A ground-state bootstrap for a spin-½ chain with XIX, XZ, ZX and Z terms

Each site n ∈ ℤ has a spin ½, with Pauli matrices Xₙ, Yₙ, Zₙ, and

H = Σₙ [−XₙXₙ₊₂ − 2 (XₙZₙ₊₁ + ZₙXₙ₊₁) − 0.5 Zₙ].

Without a trial state, bound ⟨XₙXₙ₊₂⟩ and the energy per site, e, in every translation-invariant ground state.

Bounds are rounded outwards (lower ones down, upper ones up). Widths and percentages come from the printed bounds.

A ground state is stationary and no local operator A can lower its energy, so ⟨[H, A]⟩ = 0 and ⟨A†[H, A]⟩ ≥ 0. Here

[H, Xₙ] = 2i(−0.5Yₙ − 2Xₙ₋₁Yₙ − 2YₙXₙ₊₁),
[H, Yₙ] = 2i(0.5Xₙ + 2Xₙ₋₁Xₙ − 2Zₙ₋₁Zₙ + 2XₙXₙ₊₁ − 2ZₙZₙ₊₁ − Xₙ₋₂Zₙ − ZₙXₙ₊₂),
[H, Zₙ] = 2i(2Zₙ₋₁Yₙ + 2YₙZₙ₊₁ + Xₙ₋₂Yₙ + YₙXₙ₊₂).

A semidefinite program over locally translation-invariant density matrices on four spins gives only ⟨XₙXₙ₊₂⟩ ≥ −1. Each line adds one equation, or the real part of one inequality, rescaled and with its strings translated to the origin. It was picked for its gain and brevity, from up to 12 violated ones tried at that step. Its value at the previous optimum and the program's new bound follow. Any last steps that gained almost nothing are left out.
- A = 2Z₁ − iY₁Z₂: ⟨Z₁ + 28X₁Z₂ + 12Z₁X₂ + 24X₁X₃ − 16Z₁Z₃ − 8X₁Z₄⟩ ≥ 16 (was −24.00), and now ⟨XₙXₙ₊₂⟩ ≥ −0.452.
- A = 2Z₂ + iY₁X₂ − iZ₁Y₂: ⟨2X₁ + 3Z₁ + 8Y₁Y₂ + 44Z₁X₂ + 36X₁X₃ − 8Z₁Z₃ + 4X₁Z₄ − 8Z₁X₄⟩ ≥ 16 (was −17.32), and now ⟨XₙXₙ₊₂⟩ ≥ −0.276.
- A = 2Z₁ + iX₁Y₂ − iY₁Z₂: ⟨2X₁ + 3Z₁ + 44X₁Z₂ + 8Y₁Y₂ + 36X₁X₃ − 8Z₁Z₃ − 8X₁Z₄ + 4Z₁X₄⟩ ≥ 16 (was 11.52), and now ⟨XₙXₙ₊₂⟩ ≥ −0.243.
- A = X₁Z₂ + Y₁Y₂ + Z₁X₂: ⟨X₁ + Z₁ + 5X₁Z₂ + 5Z₁X₂ + 8X₁X₃ + 4Z₁Z₃ + X₁Z₄ + Z₁X₄⟩ ≥ 0 (was −0.59), and now ⟨XₙXₙ₊₂⟩ ≥ −0.239.

Starting afresh from ⟨XₙXₙ₊₂⟩ ≤ 1:
- A = 2X₂ + 2iX₁Y₂ + iY₁Z₂: ⟨12X₁ − 13Z₁ − 68X₁Z₂ + 16Y₁Y₂ − 52Z₁X₂ + 24X₁X₃ + 16Z₁Z₃ + 8Z₁X₄⟩ ≤ −32 (was 24.00), and now ⟨XₙXₙ₊₂⟩ ≤ 0.784.
- A = X₁Y₂: ⟨4X₁ + X₁X₂ − Y₁Y₂ + 4X₁X₂X₃ − 2X₁X₂Z₃ − 4X₁Y₂Y₃ − 4X₁Z₂Z₃ − 2X₁Z₂X₄⟩ = 0 (was −2.69), and now ⟨XₙXₙ₊₂⟩ ≤ 0.772.
- A = X₁Z₂ − Y₁Y₂ + Z₁X₂: ⟨X₁ − Z₁ − 3X₁Z₂ − 3Z₁X₂ + 4Z₁Z₃ + X₁Z₄ + Z₁X₄⟩ ≤ 0 (was 0.69), and now ⟨XₙXₙ₊₂⟩ ≤ 0.768.

Starting afresh from e ≤ 2.476:
- A = 2Y₂ − 2iX₁X₂ + iZ₁Z₂: ⟨2X₁ − 3Z₁ − 20X₁Z₂ + 12Y₁Y₂ − 22Z₁X₂ + 2X₁X₃ + 4Z₁Z₃ + 2Z₁X₄⟩ ≤ −12 (was 37.57), and now e ≤ 0.477.
- A = X₂ + iX₁Y₂ − iY₁Z₂: ⟨Z₁ + 8X₁Z₂ + 2Y₁Y₂ + Z₁X₂ + 3X₁X₃ + 2Z₁Z₃ + Z₁X₄⟩ ≥ 2 (was −9.05), and now e ≤ −0.362.
- A = X₁ + Z₂ − iZ₁Y₂: ⟨Z₁ + 4Y₁Y₂ + 10Z₁X₂ + 6X₁X₃ − 4Z₁Z₃ − 2Z₁X₄⟩ ≥ 4 (was −4.33), and now e ≤ −0.918.

The state may be averaged over complex conjugation and over the Pauli strings that commute with H, which settles many equations. With the remaining ones that fit the window (for single strings A within it), and the inequalities of all A on k adjacent spins, the bounds are as follows. Widths are those of e, relative to the estimate |e| ≈ 3.25966 from the trial state below.

spins | k | equations | ⟨XₙXₙ₊₂⟩ | e | width / |e| | time
3 | 1 | 1 | −0.501 to 1 | −3.582 to −0.015 | 109% | 0.07 s
4 | 2 | 6 | −0.130 to 0.678 | −3.471 to −1.482 | 61% | 0.1 s
5 | 3 | 28 | 0.183 to 0.546 | −3.3157 to −2.213 | 34% | 2 s
6 | 3 | 120 | 0.272 to 0.537 | −3.313 to −2.399 | 28% | 28 s

A matrix-product state of bond dimension 32 has ⟨XₙXₙ₊₂⟩ = 0.5052 and proves e ≤ −3.25966. On five spins:

conditions | ⟨XₙXₙ₊₂⟩
equations only | −0.941 to 0.764
equations, k = 1 | −0.496 to 0.764
equations, k = 2 | −0.014 to 0.616
equations, k = 3 | 0.183 to 0.546
e ≤ −3.25966 only | 0.433 to 0.637
equations, k = 3, e ≤ −3.25966 | 0.499 to 0.545

The interval from commutators, of width 0.363, is 1.8 times wider than the one from the trial energy, of width 0.204. On five spins positivity alone gives e ≥ −3.3288, and commutators raise that to −3.3157, closing about 19% of its gap to −3.25966. Without a trial state, the best bounds are 0.272 ≤ ⟨XₙXₙ₊₂⟩ ≤ 0.537 and −3.313 ≤ e ≤ −2.399. They come from the first table's row for six spins. The programs' certificates are not printed.